Ground-state bootstrap of coupled anharmonic modes

On the whole of ℝ², with ħ = 1, H = ½(p_x² + p_y²) + V and
  V = 0.5x² + 0.1x⁴ + y⁴ + 0.5xy².
Bound the ground energy E₀ on both sides.

Bounds, including derived ones, are rounded outwards (lower ones down, upper ones up). Widths and growth factors come from the printed numbers, and keep two significant digits.

The ground state is invariant under y → −y. The partial derivatives of V are
  V_x = 0.4x³ + 0.5y² + x
  V_y = 4y³ + xy
Stationarity, ⟨[H, O]⟩ = 0, gives
  O = xp_x: ⟨p_x²⟩ = 0.4⟨x⁴⟩ + 0.5⟨xy²⟩ + ⟨x²⟩
  O = yp_y: ⟨p_y²⟩ = 4⟨y⁴⟩ + ⟨xy²⟩
  O = p_x: 0.4⟨x³⟩ + 0.5⟨y²⟩ + ⟨x⟩ = 0
So E₀ = ⟨ε⟩, with ε = 0.3x⁴ + 3y⁴ + 1.25xy² + x².

Every state has ⟨O†O⟩ ≥ 0, and the ground state also has ⟨O†[H, O]⟩ ≥ 0, as O cannot lower its energy. For O = ∂_x + W, with a polynomial W, these are ⟨P⟩ ≥ 0 and ⟨N⟩ ≥ 0, where
  P = xV_x + W² − W_x, N = ½V_xx − 2WV_x + 0.5|∇W|², and likewise in the other variables.

From below:
  O = ∂_x + 1.1x + 0.5y²: P₁ = 0.4x⁴ + 0.25y⁴ + 1.6xy² + 2.21x² − 1.1
  O = ∂_y + 1.2y: P₂ = 4y⁴ + xy² + 1.44y² − 1.2
  ε − 0.5P₁ − 0.5P₂ = 0.1x⁴ + 0.875y⁴ − 0.05xy² − 0.105x² − 0.72y² + 1.15
This equals 0.95 + Σ vᵀGv, where the positive pivots of G's Gaussian elimination show that it is a sum of squares:
  v = (y², x², 1), G = [0.875, −0.017, −0.37; −0.017, 0.1, −0.0525; −0.37, −0.0525, 0.2], pivots ≈ 0.88, 0.10, 0.0078
  v = (xy, y), G = [0.034, −0.025; −0.025, 0.02], pivots ≈ 0.034, 0.0016
Hence E₀ ≥ 0.95.

From above:
  O = ∂_x + 1.3x: N₃ = −1.04x⁴ − 1.3xy² − 2x² + 1.345
  O = ∂_y + 2.7y: N₄ = −21.6y⁴ − 5.4xy² + 6y² + 0.5x + 3.645
  −ε − 0.43N₃ − 0.19N₄ − 0.06V_x = 0.1472x⁴ + 1.104y⁴ − 0.024x³ + 0.335xy² − 0.14x² − 1.17y² − 0.155x − 1.2709
This equals −1.65 + vᵀGv:
  v = (y², x², x, 1), G = [1.104, 0, 0.1675, −0.585; 0, 0.1472, −0.012, −0.09; 0.1675, −0.012, 0.04, −0.0775; −0.585, −0.09, −0.0775, 0.3791], pivots ≈ 1.1, 0.15, 0.014, 0.013
Hence E₀ ≤ 1.65.

Give weight 1 to x and y and weight 2 to each momentum. Both conditions, for all O up to a total weight, and stationarity, for products of two such O, form a semidefinite program in the moments. Its least and greatest ⟨H⟩ bound E₀, and its duals are checked exactly. The width between the bounds is relative to the zero-point energy, E₀ − min V ≈ 1.22.

constraints | free moments | lower | upper | width | seconds
⟨V⟩ with position moments only | 8 | −0.0001 | none | — | 0.02
weight 2, without ⟨O†[H, O]⟩ ≥ 0 | 7 | 0.98 | none | — | 0.03
weight 2 (8 operators) | 10 | 0.98 | 1.61 | 0.52 | 0.04
weight 3 (16 operators) | 20 | 1.2149 | 1.242 | 0.022 | 0.05
weight 4 (30 operators) | 30 | 1.2171873 | 1.21755 | 3.0×10⁻⁴ | 0.1
weight 5 (50 operators) | 48 | 1.21719722 | 1.21719787 | 5.3×10⁻⁷ | 0.6
weight 6 (80 operators) | 65 | 1.21719724 | 1.21719725 | 8.2×10⁻⁹ | 3

Trial states give E₀ ≤ 1.2201 (Hartree product) and E₀ ≤ 1.21719725 (44 oscillator states a variable). The bootstrap's upper bound passes the first at weight 4.

With constraints left out at weight 4, each bound's distance from the opposite end of the best interval, [1.21719724, 1.21719725], grows by the factor in brackets:

restriction | lower | upper
momenta appear in no product | 1.2108 (×640) | 1.58 (×1000)
⟨O†O⟩ only without momenta | 1.10 (×12000) | 1.252 (×99)
⟨O†O⟩ only to weight 3 | 1.2156 (×160) | 1.2249 (×22)
no O of weight 4 acts on x | 1.21707 (×13) | 1.2195 (×6.5)
no O of weight 4 acts on y | 1.2151 (×210) | 1.238 (×59)

The same constraints bound other means. The further columns are uncertified.

mean of | certified at weight 4 | a loose optimum at weight 2, without ⟨O†[H, O]⟩ ≥ 0 | Hartree product state
x | [−0.09928, −0.09909] | −0.13 | −0.099
x² | [0.42321, 0.42330] | 0.47 | 0.42
y² | [0.29191, 0.29241] | 0.41 | 0.29
x²y² | [0.12644, 0.12671] | 0.19 | 0.12
x⁴ | [0.51290, 0.51317] | 0.26 | 0.51
p_x² | [0.60822, 0.60828] | 0.55 | 0.61

The covariance of x² and y² is in [0.00266, 0.00318], so they are correlated. O = y − 0.13xy + 0.01x²y − 0.09y³ has zero mean, ⟨O[H, O]⟩ ≤ 0.4513 and ⟨O²⟩ ≥ 0.2669, so E₁ − E₀ ≤ 1.691 (diagonalization gives 1.206). The variance of y is at least 0.291, so the dipole sum rule makes its polarizability at least 4 × 0.291² ≥ 0.338.